Temple and Schur bounds for V₄ as a butterfly

Sites 1, 2 are V⁴⁺ (s = 1/2); sites 3, 4 are V³⁺ (s = 1). H = Σ J Sᵢ·Sⱼ over 5 bonds (model values, cm⁻¹):
J = 20 on 1–2, 1–4, 2–3, 2–4
J = 16 on 1–3
Bound E(S), the lowest energy of total spin S, and find the ground state's spin.

Bounds are rounded outwards (lower ones down, upper ones up), and the terms of Schur's sum are rounded up. Errors and differences come from the printed numbers.

With S(…) summing spins, H is H₀ = 16 S₁·S(3,4) + 20 S(1,3,4)·S₂ plus V = 4 S₁·S₄. If S(3,4) and S(1,3,4) have spins a and b, H₀ has Kambe's levels ε = −8 a(a+1) − 2 b(b+1) + 10 S(S+1) − 13.5. Also 4 S₁·S₄ ≥ −4×(1/2)×(1 + 1) = −4.

By Weyl, a sector's nth level is at least its nth ε − 4; ρ is this bound for n = 2. Its first Kambe state has ⟨H⟩ = η ≥ E, where each bond of V adds J × projection factors × the dot product of the groups it joins. V's squared elements w to other states follow from 6j symbols, and only nonzero ones are listed. Temple gives E ≥ η − Σw/(ρ − η) if η < ρ. The Schur complement gives E ≥ L if L < ρ and Σ w/(ε − 4 − L) ≤ η − L.

S = 1, 4 multiplets: (a, b) = (2, 3/2) at ε = −49, (1, 3/2) at −17, (1, 1/2) at −11, (0, 1/2) at 5.
  η = −49 + 4×(1/2)×(−3/2) = −52, and ρ = −21.
  To (1, 3/2) at −17: w = 4²×5/16 = 5
  Temple: E ≥ −52 − 5/31 ≥ −52.162.
  Schur: L = −52.161 works, as 5/31.161 ≤ 0.1605 ≤ 0.161.

S = 0, 2 multiplets: (a, b) = (1, 1/2) at ε = −31, (0, 1/2) at −15.
  η = −31 + 4×(1/2)×(−1) = −33, and ρ = −19.
  To (0, 1/2) at −15: w = 4²×1/2 = 8
  Temple: E ≥ −33 − 8/14 ≥ −33.572.
  Schur: L = −33.55 works, as 8/14.55 ≤ 0.5499 ≤ 0.55.

Diagonalization certifies −52.138358 ≤ E(1) ≤ −52.138357. Errors from that upper end, relative to η − E ≈ −52 + 52.138357 = 0.138357, with Schur and Ritz keeping the lowest Kambe states exactly:
  Weyl: ≥ −53 (623%)
  Temple: ≥ −52.162 (17%)
  1 state: ≥ −52.161 (16%), ≤ −52 (100%)
  2 states: ≥ −52.138358 (<0.01%), ≤ −52.138357 (<0.01%)
Second-order perturbation theory, −52 − 5/32 ≈ −52.156, is too low by 13% of η − E.

For other spins Weyl gives E(2) ≥ −23 from (2, 5/2), E(3) ≥ 37 from (2, 5/2). So S = 1 is lowest, by between −33.55 + 52.138357 = 18.588357 and −33 + 52.138358 = 19.138358 cm⁻¹.